Closing an energy window from both sides: 10 electrons in 8 orbitals of the molecule OB=CS

The molecule CH₃BOS (SMILES OB=CS). Bond lengths in Å: O–B 1.29; B–C 1.40. We keep 10 electrons in 8 localized RHF/6-31G* orbitals, and freeze the other 28. Filled in the mean field: 1 = σ(O–B), 2 = sp(O), 3 = p(O), 4 = p(S), 5 = π(B–C). Empty: 6 = p(B), 7 = π*(B–C), 8 = σ*(O–B).

H = Σ h_pq E_pq + ½ Σ (pq|rs)(E_pq E_rs − δ_qr E_ps), where E_pq = a_p†a_q + b_p†b_q, and a and b annihilate up and down electrons. Our bounds are for this finite model, defined by these rounded integrals, with h_pq = h_qp, (pq|rs) = (qp|rs) = (rs|pq) and all others zero. Repulsion integrals under 10 were replaced by their mean field. All energies are in millihartree.
h11 = −5417, h22 = −4738, h33 = −4584, h44 = −2138, h55 = −2726, h66 = −3200, h77 = −2843, h88 = −3545, h12 = −239, h13 = 3, h14 = 2, h15 = 12, h17 = 19, h18 = −609, h24 = −3, h25 = 112, h27 = −283, h28 = −61, h34 = −6, h35 = −2, h36 = 437, h45 = −19, h46 = −65, h57 = −296, h67 = 3, h68 = −11, h78 = 27
(11|11) = 891, (11|22) = 633, (11|33) = 678, (11|44) = 152, (11|55) = 280, (11|66) = 469, (11|77) = 394, (11|88) = 680, (22|22) = 835, (22|33) = 660, (22|44) = 134, (22|55) = 219, (22|66) = 371, (22|77) = 313, (22|88) = 520, (33|33) = 703, (33|44) = 141, (33|55) = 235, (33|66) = 408, (33|77) = 323, (33|88) = 544, (44|44) = 462, (44|55) = 232, (44|66) = 190, (44|77) = 206, (44|88) = 162, (55|55) = 450, (55|66) = 339, (55|77) = 411, (55|88) = 304, (66|66) = 479, (66|77) = 398, (66|88) = 462, (77|77) = 441, (77|88) = 401, (88|88) = 588
(12|12) = 55, (13|13) = 90, (16|16) = 19, (17|17) = 14, (18|18) = 144, (23|23) = 57, (26|26) = 14, (27|27) = 30, (28|28) = 28, (36|36) = 72, (38|38) = 29, (57|57) = 104, (58|58) = 10, (67|67) = 17, (68|68) = 50, (78|78) = 40
(11|18) = 149, (11|25) = −18, (11|27) = 47, (11|28) = 27, (11|36) = −78, (11|46) = 17, (11|57) = 88, (22|12) = 58, (22|18) = 149, (22|27) = 110, (22|36) = −136, (22|46) = 13, (22|57) = 58, (33|12) = 19, (33|18) = 141, (33|25) = −10, (33|27) = 67, (33|36) = −128, (33|46) = 14, (33|57) = 63, (44|18) = −10, (44|27) = −10, (44|36) = 15, (44|46) = −22, (44|57) = −33, (44|68) = 10, (55|18) = −33, (55|27) = −26, (55|28) = 18, (55|36) = 32, (55|57) = −55, (66|12) = −10, (66|18) = −20, (66|25) = −11, (66|28) = 25, (66|36) = 22, (66|46) = 17, (66|57) = 62, (77|12) = −10, (77|18) = −30, (77|27) = −18, (77|28) = 24, (77|36) = 24, (77|46) = 12, (88|18) = 68, (88|25) = −15, (88|27) = 25, (88|28) = 25, (88|36) = −34, (88|46) = 16, (88|57) = 83
(12|18) = 18, (12|27) = 19, (12|28) = 13, (12|36) = −15, (12|78) = 25, (13|23) = 34, (13|26) = −21, (13|38) = 20, (13|68) = −44, (15|78) = −12, (16|23) = −10, (16|38) = −20, (16|68) = −17, (17|28) = 10, (17|58) = −10, (17|78) = −18, (18|27) = 43, (18|28) = −12, (18|36) = −77, (18|57) = −11, (23|26) = −24, (23|38) = 10, (25|57) = −15, (26|68) = 12, (27|36) = −33, (28|36) = 12, (56|67) = 10, (58|78) = 18

We want a narrow window on the energy E of the lowest singlet. Is the lower bound or the trial state more at fault? The variational 2-RDM (two-electron reduced density matrix) lower bound, or bootstrap, is a semidefinite program. Its unknowns are the one- and two-body moments (expectation values), and it minimizes ⟨H⟩ under conditions that the true state meets. The moments that it finds, the minimizer, need not be those of any state. They can be taken real, and averaged over spin rotations. We start with the sum rules ⟨N⟩ = 10, ⟨E_pq N⟩ = 10⟨E_pq⟩ and ⟨S²⟩ = 0, and with ⟨O†O⟩ ≥ 0 for every O that removes two electrons (the P condition), adds two (Q) or moves one (G). At each step we try further conditions, going on to larger ones, up to a limit, if none gains much. We shortlist them by their results, and from that list keep the cheapest that gains at least three quarters as much as the best. We then try some larger trial states, and take the smallest that would gain more than that condition did. As if full CI were out of reach, we allow at most 999 coefficients.

For orbital 1, say, α1 = a1†a1, β1 = b1†b1, α1′ = 1 − α1, n1 = E11, m1 = 2 − n1, S1 is its spin, and z1, s1 and d1 project on zero, single and double occupation. A configuration lists the number of electrons in each orbital. The upper bound comes from a cheap configuration-interaction (CI) trial state, here CI in the configurations 22222000, 22220020, 12122101, 02222002, 22022200, 11222011 and 21122110, at −22849.632. Its main configurations, with their weights rounded down, are 22222000 97.3%, 22220020 1.7%, 12122101 0.32%, 02222002 0.24%, 22022200 0.20%, 21122110 0.10%. We start from the minimizer's likeliest configuration, and add others, now and later, in order of their gains in perturbation theory. Numbers are computed in floating point unless they are called proved. Proved bounds are rounded outwards. Unproved energies and gains can be off by 1 in their last digit, as we round them so that they add up. Working uses the printed numbers, an expectation value given without working uses the unrounded moments, and a 0 may be a small number rounded.

Step 1. P, Q and G give −22859.090, which leaves a gap of 9.458. We show a few of the moments, rounded, in units of 10⁻⁴. We mostly pick ones that differ a lot from the trial state's, or that a test below depends on.
moment | meaning | trial state | minimizer
d8 | σ*(O–B) doubly occupied | 24 | 54
n6 | electrons in p(B) | 84 | 205
m5n6 | holes in π(B–C) times electrons in p(B) | 0 | 233
m5n7 | holes in π(B–C) times electrons in π*(B–C) | 682 | 820
S3·S8 | spin correlation of p(O) and σ*(O–B) | 7 | 15
E63 | an electron from p(O) to p(B) | 0 | 598
E81E63 | electrons from σ(O–B) to σ*(O–B) and from p(O) to p(B) | 1065 | 1264
Against the trial state, the minimizer changes the terms of H that move no electrons by +16.89. Among the others, it saves most on moving two electrons from σ(O–B) and p(O) to p(B) and σ*(O–B) (−3.55), then an electron from p(O) to p(B) (−2.54), then a pair from π(B–C) to π*(B–C) (−2.17).
With K = n6 + n7 + n8 electrons excited, ⟨K(K − 1)⟩/⟨K⟩ would be 1 for double excitations alone. It is 1.00 in the trial state and 1.80 in the minimizer, whose excitations come in larger bunches.

Erdahl's T1 condition is ⟨O†O + OO†⟩ ≥ 0 for any sum O of products of three annihilators. The three-body terms cancel. T2 is like T1, but for products of a creator followed by two annihilators. The negative eigenvalues of the whole T1 matrix, over spin orbitals, add up to −763 in those units, with most weight on products of the orbitals 567 (13%), 138 (9%), 556 (8%) and 578 (6%). Those of T2 add up to −3757, led by 7†56 (5%), 5†27 (3%), 5†57 (3%) and 7†57 (3%).

To find the numbered tests, we scan thousands of simple inequalities at the minimizer, and pick a few that it breaks, favouring short ones with a large estimated gain.

(1) An odd number of electrons in π(B–C), p(B) and π*(B–C) leaves a net spin. With Y = m5 − n6 − n7 + 1 and T = S5 + S6 + S7, Y + 2Tz is odd, so its square is at least 1, and averaging over rotations gives 3Y² + 4T² ≥ 3.
⟨Y²⟩ = ⟨1 + 3 m5 − n6 − n7 + 2 z5 + 2 d6 + 2 d7 − 2 m5n6 − 2 m5n7 + 2 n6n7⟩ = 10000 + 3(420) − 205 − 435 + 2(202) + 2(51) + 2(208) − 2(233) − 2(820) + 2(198) = 9832
⟨T²⟩ = ⟨¾ s5 + ¾ s6 + ¾ s7 + 2 S5·S6 + 2 S5·S7 + 2 S6·S7⟩ = ¾(16) + ¾(103) + ¾(19) + 2(−12) + 2(−2) + 2(3) = 81.5
⟨3Y² + 4T² − 3⟩ = 3(9832) + 4(81.5) − 30000 = −178, which is impossible. The trial state gives 64. Mixing in 178/242 ≈ 74% of the trial state would repair it, so alone it can close at most that much of the gap.

(2) The spin of p(O) can couple to σ*(O–B) only while that holds one electron, and S3·S8 is −¾ in a singlet and ¼ in a triplet. So S3·S8 ≤ ¼ s8.
⟨¼ s8 − S3·S8⟩ = ¼(39) − 15 = −5.25, which is impossible. The trial state gives 3.1. So alone it can close at most 5.25/8.35 ≈ 63% of the gap.

Three sets in braces give the orbitals for each of O's three factors. Doublet or quartet limits O to that spin. We can ask that a few orbitals have a positive reduced density matrix, with only the electron numbers and spins that the other orbitals can complete. Its higher moments are new unknowns, shared with any other condition on those orbitals.
A condition's cost is its number of Lagrange multipliers: one for an equation or inequality, and r(r + 1)/2 for each spin block with r rows, which makes 6304 for P, Q and G. Its least eigenvalue is that of its matrix at the current minimizer, in the moments' units, with a row for each distinct product of operators. Its gain is the rise in the bound when we add it and solve again. A density matrix has a row for each allowed state. Higher moments are chosen to make the least eigenvalue as large as possible, even where kept conditions share them.
To search for good orbitals for a type of condition, we estimate the gains of many choices, solve with up to three of the most promising, and list the best. Other candidates may just take the orbitals of a numbered test. In all we solve with 9 conditions, and list 6.
condition | cost | least eigenvalue | gain
(2) alone | 1 | – | 0.018
(1) alone | 1 | – | 0.137
density matrices of {1,5,8}, {2,5,7}, {3,5,7} and {5,6,7} | 420 | −4.6 | 0.760
T2 on {5,6,7,8}†{8}{1,2,3,7,8} | 802 | −15 | 0.405
T1 on {2,7}{5,6,7}{3,5,6,7,8} | 808 | −18 | 0.783
doublet T1 on {5,8}{1,2,5,6}{3,5,7,8} | 990 | −19 | 0.656
We keep the density matrices of {1,5,8}, {2,5,7}, {3,5,7} and {5,6,7}, and the gap falls to 8.698.

We can also lower the upper bound. The trial state has 10 coefficients, one for each spin-adapted configuration, and we try some with more.
trial state | coefficients | fall in energy
the same CI with 22122100, 21122101, 22022002 and 12022201 added | 15 | 2.600
the same CI with 22122100, 21122101, 22022002, 12022201, 11222002, 20222020, 12221011 and 20222002 added | 20 | 3.899
CISD (up to two electrons moved from 22222000) | 136 | 4.433
multireference CISD (up to two electrons moved from 22222000 or 22220020) | 228 | 5.166
We move to the same CI with 22122100, 21122101, 22022002 and 12022201 added, at −22852.232, and the gap falls to 6.098.

Step 2. The unit is now 10⁻⁵.
moment | meaning | trial state | minimizer
d8 | σ*(O–B) doubly occupied | 254 | 485
n7 | electrons in π*(B–C) | 3573 | 4480
m5n7 | holes in π(B–C) times electrons in π*(B–C) | 6748 | 8284
m5n8 | holes in π(B–C) times electrons in σ*(O–B) | 0 | 975
E75² | a pair from π(B–C) to π*(B–C) | −25570 | −27784
⟨K(K − 1)⟩/⟨K⟩ is 1.39, against 0.97 in the trial state.

The negative eigenvalues of T1 add up to −4777, led by 578 (12%), 567 (10%), 138 (7%) and 358 (5%). Those of T2 add up to −22703, led by 1†57 (4%), 8†18 (3%), 5†57 (3%) and 3†57 (2%).

(3) W = S1·S8 − S3·S8 vanishes unless σ*(O–B) has an unpaired electron. If only orbital 1 has one too, W ≥ −¾, and if only 3 has, W ≥ −¼. If both have, W is 0 in the quartet and ±½√3 in the doublets. So, rounding down, W ≥ −⅞ s8.
⟨⅞ s8 + S1·S8 − S3·S8⟩ = ⅞(479) + (−321) − 135 ≈ −37, which is impossible. The trial state gives 58.

(4) This tests the amplitude for moving two electrons from σ(O–B) and π*(B–C) to π(B–C) and σ*(O–B) with the T2 operators u = E17a5, v = E15a7 and w = E87a7, writing (u,v) for ⟨u†v + vu†⟩.
(u,u) = ⟨m5 − ½ m1m5 + ½ m1n7 − ½ m5n7 − 2 S1·S7⟩ = 4237 − ½(767) + ½(568) − ½(8284) − 2(19) = −42.5, which is already impossible
(v,v) = ⟨m5 − ½ m1m5 + ½ m1n7 − ½ m5n7 − 2 S1·S5⟩ = 4237 − ½(767) + ½(568) − ½(8284) − 2(−26) = 47.5
(w,w) = ⟨½ n8 + d7 − ½ n7n8⟩ = ½(1449) + 2082 − ½(804) = 2404.5
(u,v) = ⟨−½ m5 + ¼ m1m5 − ¼ m1n7 + ¼ m5n7 + S1·S5 + S1·S7 − S5·S7⟩ = −½(4237) + ¼(767) − ¼(568) + ¼(8284) + (−26) + 19 − (−37) ≈ 32
(u,w) = ⟨−½ E51E87 − ½ E81E57⟩ = −½(1224) − ½(−131) = −546.5
(v,w) = ⟨½ E51E87⟩ = ½(1224) = 612
For O = 3u − 2v + w, (O,O) = 9(−42.5) + 4(47.5) + 2404.5 − 12(32) + 6(−546.5) − 4(612) = −3899, which is impossible. The trial state gives 2453. So alone it can close at most 3899/6352 ≈ 61% of the gap.

Braces limit O to some orbitals.
We solve with 12 conditions, and list 8.
condition | cost | least eigenvalue | gain
(4) alone | 1 | – | 0.104
T2 on {1,8}†{7}{5,7} | 24 | −103 | 0.107
T2 on {1,7,8}†{2,7}{5,7} | 276 | −137 | 0.245
(3) for every choice of orbitals | 336 | – | 0.006
T1 on {2,7}{5,6,7}{3,5,6,7,8} | 808 | −65 | 0.245
T1 on {1,2,3,6,8} | 875 | −82 | 0.307
quartet T2 on {1,2,5,7,8} | 1275 | −135 | 0.633
doublet T1 on {1,3,7}{2,6,8}{1,3,6,7,8} | 1326 | −79 | 0.331
We keep quartet T2 on {1,2,5,7,8}, and the gap falls to 5.465.

trial state | coefficients | fall in energy
the same CI with 11222002, 20222020, 12221011, 20222002, 12120121, 11122111, 02220022 and 22221010 added | 29 | 2.068
CI with no singly occupied orbital (DOCI) | 56 | −12.673
CI with at most two singly occupied orbitals | 476 | −11.209
CISDTQ (up to four electrons moved from 22222000) | 901 | 3.630
We move to the same CI with 11222002, 20222020, 12221011, 20222002, 12120121, 11122111, 02220022 and 22221010 added, at −22854.300, and the gap falls to 3.397.

Step 3. The unit is now 10⁻⁴.
moment | meaning | trial state | minimizer
n6 | electrons in p(B) | 138 | 181
n7 | electrons in π*(B–C) | 395 | 452
m3n8 | holes in p(O) times electrons in σ*(O–B) | 58 | 94
m5n7 | holes in π(B–C) times electrons in π*(B–C) | 734 | 823
E61E83 | electrons from σ(O–B) to p(B) and from p(O) to σ*(O–B) | −235 | −36
Against the trial state, the minimizer changes the terms of H that move no electrons by +7.24. Among the others, it saves most on moving two electrons from σ(O–B) and p(O) to p(B) and σ*(O–B) (−1.68), then a pair from π(B–C) to π*(B–C) (−1.13), then two electrons from sp(O) and p(O) to p(B) and π*(B–C) (−1.11).
⟨K(K − 1)⟩/⟨K⟩ is 1.26, against 0.99 in the trial state.

The negative eigenvalues of T1 add up to −248, led by 567 (15%), 138 (12%), 167 (5%) and 366 (4%). Those of T2 add up to −1217, led by 3†57 (3%), 6†18 (3%), 6†38 (3%) and 8†18 (2%).

(5) This tests the amplitude for moving an electron from σ(O–B) to sp(O) with the T1 operators u = a1a3a8 and v = a2a3a8.
(u,u) = ⟨α1α3α8 + α1′α3′α8′⟩ = ⟨½ n8 + ¼ m1m3 − ¼ m1n8 − ¼ m3n8 + ⅓ S1·S3 + ⅓ S1·S8 + ⅓ S3·S8⟩ = ½(138) + ¼(58) − ¼(184) − ¼(94) + ⅓(−25) + ⅓(−33) + ⅓(16) = 0
(v,v) = ⟨α2α3α8 + α2′α3′α8′⟩ = ⟨½ n8 + ¼ m2m3 − ¼ m2n8 − ¼ m3n8 + ⅓ S2·S3 + ⅓ S2·S8 + ⅓ S3·S8⟩ = ½(138) + ¼(31) − ¼(36) − ¼(94) + ⅓(1) + ⅓(−1) + ⅓(16) ≈ 50
(u,v) = ⟨−a2†a1α3′ + a2†a1α8⟩ = ⟨−⅙ E21m3 + ⅙ E21n8 − ⅙ E23E31 − ⅙ E81E28⟩ = −⅙(20) + ⅙(47) − ⅙(−2) − ⅙(−45) ≈ 12.3
For O = 4u − v, (O,O) = 16(0) + 50 − 8(12.3) ≈ −48, which is impossible. The trial state gives 42.

(6) This tests the amplitude for moving two electrons from σ(O–B) and π*(B–C) to π(B–C) and σ*(O–B) with the T2 operators u = E17a5, v = E15a5 and w = E87a7.
(u,u) = ⟨m5 − ½ m1m5 + ½ m1n7 − ½ m5n7 − 2 S1·S7⟩ = 422 − ½(43) + ½(45) − ½(823) − 2(4) = 3.5
(v,v) = ⟨½ m1 + z5 − ½ m1m5⟩ = ½(120) + 200 − ½(43) = 238.5
(w,w) = ⟨½ n8 + d7 − ½ n7n8⟩ = ½(138) + 205 − ½(57) = 245.5
(u,v) = ⟨−½ E75m5 + ½ E71E15⟩ = −½(−49) + ½(9) = 29
(u,w) = ⟨−½ E51E87 − ½ E81E57⟩ = −½(86) − ½(−13) = −36.5
(v,w) = 0
For O = 7u − v + w, (O,O) = 49(3.5) + 238.5 + 245.5 − 14(29) + 14(−36.5) − 2(0) = −261.5, which is impossible. The trial state gives 192.

We solve with 19 conditions, and list 9. From a long list like this one we also drop some at random, but never the best of all.
condition | cost | least eigenvalue | gain
(5) with any coefficients | 3 | −3.0 | 0.037
T2 on {1,8}†{5,7}{5,7} | 39 | −3.1 | 0.022
density matrices of {1,3,6}, {1,5,7}, {1,6,8} and {3,6,8} | 420 | −0.42 | 0.153
density matrix of {1,2,3,8} | 902 | −0.13 | 0.275
doublet T1 on {1,3,7}{2,6,8}{1,3,6,7,8} | 1326 | −6.9 | 0.233
T2 on {3,6,8}†{1,8}{1,2,3,6,8} | 1407 | −6.5 | 0.152
T1 on {1,2,3,5,6,8} | 2695 | −7.5 | 0.347
T2 on {1,3,6,7,8}†{3,6,8}{1,3,6,8} | 3315 | −8.5 | 0.205
quartet T2 on {1,2,3,6,7,8} | 4095 | −6.3 | 0.389
We keep T1 on {1,2,3,5,6,8}, and the gap falls to 3.050.

trial state | coefficients | fall in energy
the same CI with 21022210, 21221020, 02222200 and 22020220 added | 33 | 0.503
the same CI with 21022210, 21221020, 02222200, 22020220, 22120120, 20222200, 02122102 and 02222020 added | 37 | 0.800
CI with a fixed number of electrons in each group of orbitals (2 in {1,8}, 2 in {2}, 2 in {3,6}, 2 in {4}, 2 in {5,7}) | 37 | −5.984
CISDTQ (up to four electrons moved from 22222000) | 901 | 1.562
We move to the same CI with 21022210, 21221020, 02222200 and 22020220 added, at −22854.803, and the gap falls to 2.547.

Step 4.
moment | meaning | trial state | minimizer
n6 | electrons in p(B) | 144 | 179
m5n6 | holes in π(B–C) times electrons in p(B) | 4 | 54
m5n8 | holes in π(B–C) times electrons in σ*(O–B) | 6 | 58
E61E83 | electrons from σ(O–B) to p(B) and from p(O) to σ*(O–B) | −231 | −92
E62E73 | electrons from sp(O) to p(B) and from p(O) to π*(B–C) | −379 | −530
⟨K(K − 1)⟩/⟨K⟩ is 1.27, against 1.00 in the trial state.

The negative eigenvalues of T1 add up to −181, led by 567 (13%), 578 (7%), 357 (6%) and 157 (5%). Those of T2 add up to −1065, led by 3†57 (3%), 6†57 (2%), 5†57 (2%) and 1†18 (2%).

We solve with 7 conditions, and list 5.
condition | cost | least eigenvalue | gain
T1 on {2,3,5,6,7} | 875 | −5.5 | 0.068
doublet T1 on {5,7}{1,2,7,8}{1,2,3,6,8} | 1653 | −4.7 | 0.064
density matrices of {1,3,6,8} and {1,5,7,8} | 1804 | −0.12 | 0.367
quartet T2 on {1,2,3,6,7,8} | 4095 | −3.7 | 0.166
T2 on {1,2,5,8}†{2,5,7,8}{1,2,5,7,8} | 5476 | −4.6 | 0.128
We keep the density matrices of {1,3,6,8} and {1,5,7,8}, and the gap falls to 2.180.

trial state | coefficients | fall in energy
the same CI with 22120120, 02122102, 20222200 and 02222020 added | 37 | 0.297
the same CI with 22120120, 02122102, 20222200, 02222020, 02022202, 20122120, 21022201 and 21222010 added | 41 | 0.488
multireference CISD (up to two electrons moved from 22222000, 22220020 or 12122101) | 505 | 0.773
CISDTQ (up to four electrons moved from 22222000) | 901 | 1.059
We move to the same CI with 22120120, 02122102, 20222200, 02222020, 02022202, 20122120, 21022201 and 21222010 added, at −22855.291, and the gap falls to 1.692.

We stop here, at our limit of four steps.

T2′ extends T2 by letting each of its two squares add its own single annihilators, on any of the same orbitals, to O.
These four additions cost 6194. Leaving out each addition in turn would lose 0.204, 0.177, 0.063 and 0.367. For comparison, with the last trial state, P, Q and G would leave 1.707 with all of T1 at a cost of 15792, or 0.657 with all of T2′ at a cost of 164856.

For the conditions that we kept, the Lagrange multipliers write H as a constant plus terms with nonnegative expectation values (a sum-of-squares certificate, too long to print). Rounding them and the trial state, checking in exact arithmetic and rounding the result outwards proves −22856.984 ≤ E ≤ −22855.291.
Evaluating the certificate in the trial state shows where the remaining gap is, rounded so as to add up: 0.037 in P, 0.349 in Q, 0.614 in G, 0.093 in the density matrices of {1,5,8}, {2,5,7}, {3,5,7} and {5,6,7}, 0.188 in quartet T2 on {1,2,5,7,8}, 0.091 in T1 on {1,2,3,5,6,8} and 0.320 in the density matrices of {1,3,6,8} and {1,5,7,8}. Full CI, which is affordable here, gives −22855.883, so 0.592 of the gap is the trial state's own error.